The fourth ⁴P° level of Fe²³⁺, by projecting the repulsion

Fe²³⁺ has three electrons around a clamped point nucleus of charge Z = 26. In the continuum, H = Σᵢ(pᵢ²/2 − 26/rᵢ) + Σᵢ<ⱼ 1/rᵢⱼ hartree. The sector ⁴P° has spin 3/2, L = 1 and odd parity, with multiplets at E₁ ≤ E₂ ≤ …. Enclose E₄.

Bounds and ranges are rounded outwards (lower ends down, upper ends up), with the blocks' levels rounded down. The shares kept and each step's gap come from the printed numbers.

Without repulsion the orbitals lie at −338/n², and ⁴P° begins with 1s2s2p at −507; 1s2s3p, 1s2p3s and 1s2p3d at −460.056; 1s2s4p, 1s2p4s and 1s2p4d at −443.625. So E₄ ≥ −460.056. As Z → ∞ the fourth level becomes 95.1% 1s2p3d, 3.0% 1s2s3p and 1.9% 1s2p3s. The hydrogenic Slater integrals of 1s2p3d, in units of Z, are F⁰ = 59/243, G¹ = 112/2187 for 1s2p; F⁰ = 1819/16384, G² = 81/65536 for 1s3d; F⁰ = 207677/1953125, F² = 14502/390625, G¹ = 0.03737, G³ = 0.02180 for 2p3d.

For a projector P on pair functions, Cauchy–Schwarz gives 1/r₁₂ ≥ P(P r₁₂ P)⁻¹P (Bazley). With a single function this replaces ⟨1/r₁₂⟩ by 1/⟨r₁₂⟩. At Z = 26 the three pairs of 1s2p3d ⁴P° are:
pair | number | ⟨1/r₁₂⟩ | ⟨r₁₂⟩ | share kept
1s2p ³P° | 1 | F⁰ − G¹/3 = 5.869 | 0.2070 | 82%
1s3d ³D | 1 | F⁰ − G²/5 = 2.880 | 0.4082 | 85%
2p3d ³P° | 1 | F⁰ + F²/5 − G¹/15 − 9G³/35 = 2.747 | 0.4474 | 81%
Summed over pairs, that keeps 9.52 of a repulsion of 11.5. With 1s2s3p and 1s2p3s mixed in, the first-order repulsion is 0.44490Z = 11.6.

Let P cover all pairs from 1s–3s, 2p–3p, 3d, so that an electron outside this set feels no repulsion. Lower all omitted orbitals of each l to the first of them, written for instance ≥4p (Fox). This comparison Hamiltonian splits into blocks. The inner block, with all three in the set, has 16 states, starting at −494.558, −451.699, −451.097 and −450.163. The others have infinitely degenerate levels. Here are the lowest few, one for each symmetry of the core, which is named by its largest component:
1s2s ³S + ≥4p: −418.190 − 338/16 ≥ −439.315
1s2p ³P° + ≥4s: −417.425 − 338/16 ≥ −438.550
1s3d ³D + ≥4p: −373.102 − 338/16 ≥ −394.227
1s + ≥4s, ≥4p: −338.000 − 338/16 − 338/16 ≥ −380.250
No such block undercuts −450.163, so E₄ ≥ −450.163.

Next we add hydrogenic shells or compact orbitals r^(l+j) exp(−20.8r), j = 0, 1, …, whose one-electron levels are also replaced by lower bounds. Compact (1,1) means one s and one p in all. At each step E₄ lies above the lesser of the two block columns, and below full CI in the same orbitals, all verified in interval arithmetic. Gaps are relative to 11.294, the best CI energy's rise above −460.056, and times leave out the integrals and the other moves.
step | added | states | inner block's fourth level | lowest other block | CI | gap | seconds | other moves tried, and their gaps
1 | 1s–3s, 2p–3p, 3d | 16 | −450.163 | ³S + ≥4p at −439.315 | −448.541 | 14% | 0.08 | –
2 | compact (1,1) | 42 | −449.626 | ³S + ≥4p at −438.890 | −448.566 | 9.4% | 0.03 | 4s, 4p, 4d: 11%
3 | compact (2,2,1) | 124 | −449.223 | ³S + ≥4p at −438.822 | −448.614 | 5.4% | 0.05 | 4p, 4d: 6.6%
4 | compact (3,3,2,1) | 320 | −448.973 | ³S + ≥4p at −438.805 | −448.671 | 2.7% | 0.2 | 4p, 4d: 3.5%; 4f: 5.1%
5 | compact (5,4,3,2) | 752 | −448.871 | ³S + ≥4p at −438.798 | −448.716 | 1.4% | 0.2 | 4p, 4d: 1.6%; 4f: 2.5%
6 | compact (7,6,5,4,3) | 2852 | −448.793 | ³S + ≥4p at −438.792 | −448.754 | 0.35% | 0.7 | 4p, 4d: 0.86%; 4f: 1.3%
7 | 4p, 4d | 3632 | −448.790 | ³P° + ≥4s at −437.841 | −448.761 | 0.26% | 0.6 | 4f: 0.35%
8 | 4s, 5p, 5d | 4772 | −448.790 | ³P° + ≥5s at −430.236 | −448.762 | 0.25% | 0.6 | 4f: 0.26%
Thus −448.790 ≤ E₄ ≤ −448.762, from step 8.

These diagnostics are uncertified, and use unrounded values. The last CI state's repulsion of 11.0 comes mainly from the pair symmetries below. The fourth column is the share that the projection misses in each step's own CI state. The last is how far the fourth inner level, whichever state that then is, falls if this symmetry's repulsion is dropped.
symmetry | pairs | repulsion | missed at steps 1–8 | fall
³P° | 2.00 | 8.27 | 14%, 7.3%, 4.1%, 1.8%, 0.95%, 0.31%, 0.30%, 0.30% | 6.43
³D | 0.95 | 2.55 | 15%, 15%, 3.6%, 0.89%, 0.33%, 0.048%, 0.038%, 0.037% | 0.963
³S | 0.05 | 0.192 | 14%, 2.4%, 0.76%, 0.41%, 0.22%, 0.10%, 0.10%, 0.10% | 0.0506
In all 0.026 is missed, 96% of it in ³P° pairs, against a last gap of 0.028. Traces aside, the CI state (in brackets, the inner block's) has 1.050 (1.050) s, 1.000 (1.000) p and 0.950 (0.950) d electrons, and in unscreened orbitals it includes 94.0% (94.0%) 1s2p3d, 3.0% (3.0%) 1s2s3p, 1.9% (1.9%) 1s2p3s and 0.69% (0.69%) 1s2p4d.

The ⁴P° continuum starts at the lowest ³S level of Fe²⁴⁺, which a separate calculation puts in [−417.662, −417.661]. So E₄ is bound by 31.100 to 31.129 hartree (846.27 to 847.07 eV). Step 8's other eigenvalues put E₁ in [−493.056, −493.034], E₂ in [−450.442, −450.430] and E₃ in [−449.794, −449.779]. With the inner block's next level in place of its fourth, the lower bound on E₅ first clears −448.762 at step 1, with −439.315, and reaches −435.973 at step 8, which proves E₅ − E₄ ≥ 12.789.

Beyond first order, Δ = E₄ + (49/72)Z² − 0.44490Z lies in [−0.302, −0.273]. Projection and CI at other charges give:
Si¹¹⁺, Z = 14 (1s–6s, 2p–6p, 3d–6d, 4f + 25 compact): E₄ in [−127.449, −127.436], Δ in [−0.289, −0.275]
Ar¹⁵⁺, Z = 18 (1s–5s, 2p–5p, 3d–5d, 4f + 25 compact): E₄ in [−212.785, −212.766], Δ in [−0.294, −0.274]